Rydberg blockade on a line of 13, at detuning Δ = 6

13 atoms are numbered along a line, and atoms up to three places apart are blockaded. No such pair may be doubly excited. In units of half the Rabi frequency, H = −Σ σˣᵢ − Δk on the allowed configurations, where k counts excited atoms and Δ = 6. Bound the lowest energy E₀.

Bounds, including those on Hψ/ψ, ⟨k⟩ and the cliques' levels, are rounded outwards (lower ones down, upper ones up) unless marked ≈. Widths come from the printed bounds.

Keeping the blockade only inside the cliques {1,2,3,4}, {5}, {6,7,8,9}, {10,11,12,13} enlarges the space, which can only lower the energy. Each clique is then a superatom whose drive grows as √size, with lowest level −(6 + √(36 + 4×4))/2 > −6.606 and −(6 + √(36 + 4×1))/2 > −6.163, so E₀ ≥ −3×6.606 − 6.163 = −25.981.

Off-diagonal elements are ≤ 0, so E₀ ≥ min Hψ/ψ for any ψ > 0 (Barta). The N(k) configurations with k excitations leave at most F(k) atoms free to be excited. Take ψ = 2ᵏ. Then Hψ/ψ (last column) is lowest for an excited set that leaves the most free:
k | N | such a set | its free atoms | F | −k/2 − 6k − 2F ≥
0 | 1 | {} | {1…13} | 13 | −26
1 | 13 | {1} | {5…13} | 9 | −24.5
2 | 45 | {1,5} | {9…13} | 5 | −23
3 | 35 | {1,5,9} | {13} | 1 | −21.5
4 | 1 | {1,5,9,13} | {} | 0 | −26
So this ψ gives E₀ ≥ −26.00. From above, ψ = 50ᵏ weights the rows by N×2500ᵏ, mostly k = 3 (1.3807%) and k = 4 (98.6186%). The unrounded weights give ⟨k⟩ ≥ 3.986, so E₀ ≤ −(6 + 2/50)⟨k⟩ ≤ −24.07.

Now let ψ be any function of k. Barta gives E₀ ≥ −24.74 if every ratio r(k) = ψ(k+1)/ψ(k) has F(k)r(k) ≤ 24.74 − 6k − k/r(k−1). Rounding each down:
  r(0) = 24.74/13 → 1.903
  r(1) = (24.74 − 6 − 1/1.903)/9 → 2.023
  r(2) = (24.74 − 12 − 2/2.023)/5 → 2.35
  r(3) = (24.74 − 18 − 3/2.35)/1 → 5.463
and finally 24.74 − 24 − 4/5.463 ≈ 0.0078 ≥ 0. This is a tridiagonal eigenproblem with squared off-diagonals (k+1)F(k) = 13, 18, 15, 4. Rayleigh's upper bound replaces F(k) by its mean (k+1)N(k+1)/N(k), giving 13, 2²×45/13 ≈ 13.8, 3²×35/45 ≈ 7.00, 4²×1/35 ≈ 0.457.

Or each excited atom brings its own factor:
atoms | neighbours | factor | true occupation ≈
1, 13 | 1: {2,3,4} | 5.2 | 0.97
2, 12 | 2: {1,3,4,5} | 0.44 | <0.0001
3, 11 | 3: {1,2,4,5,6} | 0.44 | <0.0001
4, 10 | 4: {1,2,3,5,6,7} | 0.44 | <0.0001
5, 9 | 5: {2,3,4,6,7,8} | 5.2 | 0.97
6, 8 | 6: {3,4,5,7,8,9} | 0.44 | <0.0001
7 | 7: {4,5,6,8,9,10} | 0.44 | <0.0001
Of the 95 configurations, none is worse than the first of these three:
  {3,7,11} excited, none free: −18 − 3/0.44 ≥ −24.819
  {2,6,10} excited, none free: −18 − 3/0.44 ≥ −24.819
  {2,7,11} excited, none free: −18 − 3/0.44 ≥ −24.819
So E₀ ≥ −24.819, against −26.00 with one factor.

Barta's and Rayleigh's bounds, each optimized separately, with parameters counted after symmetry and widths relative to the 0.650092 that driving provably gains below −24:
  ψ(k), from the two tridiagonal eigenvalues (4 parameters): [−24.7332, −24.0836], 99.9%
  a factor per excited atom (7 parameters): [−24.7700, −24.6500], 18%
  × a function of k (10 parameters): [−24.6552, −24.6500], 0.80%
  × a factor per free atom (16 parameters): [−24.65023, −24.65009], 0.022%
  × pair factors at distance 2 in the blockade graph (23 parameters): [−24.650170, −24.650091], 0.012%
  eigenvector (all 95 configurations): [−24.650093, −24.650092]

With 23 parameters, the ψ found by minimizing ⟨H⟩ has min Hψ/ψ ≈ −26.77, while Barta's best ψ has ⟨H⟩ ≈ −24.650078.

Eigenvectors also give E₀ ≥ −23.677 at Δ = 5.75 and −25.6253 at 6.25. By concavity in Δ, the ground state's ⟨k⟩ lies between 4(24.650092 − 23.677) = 3.892368 and 4(25.6253 − 24.650092) = 3.900832. So a measurement finds the one maximum independent set with probability ≥ ⟨k⟩ − 3 ≥ 0.892368 (numerically 0.90).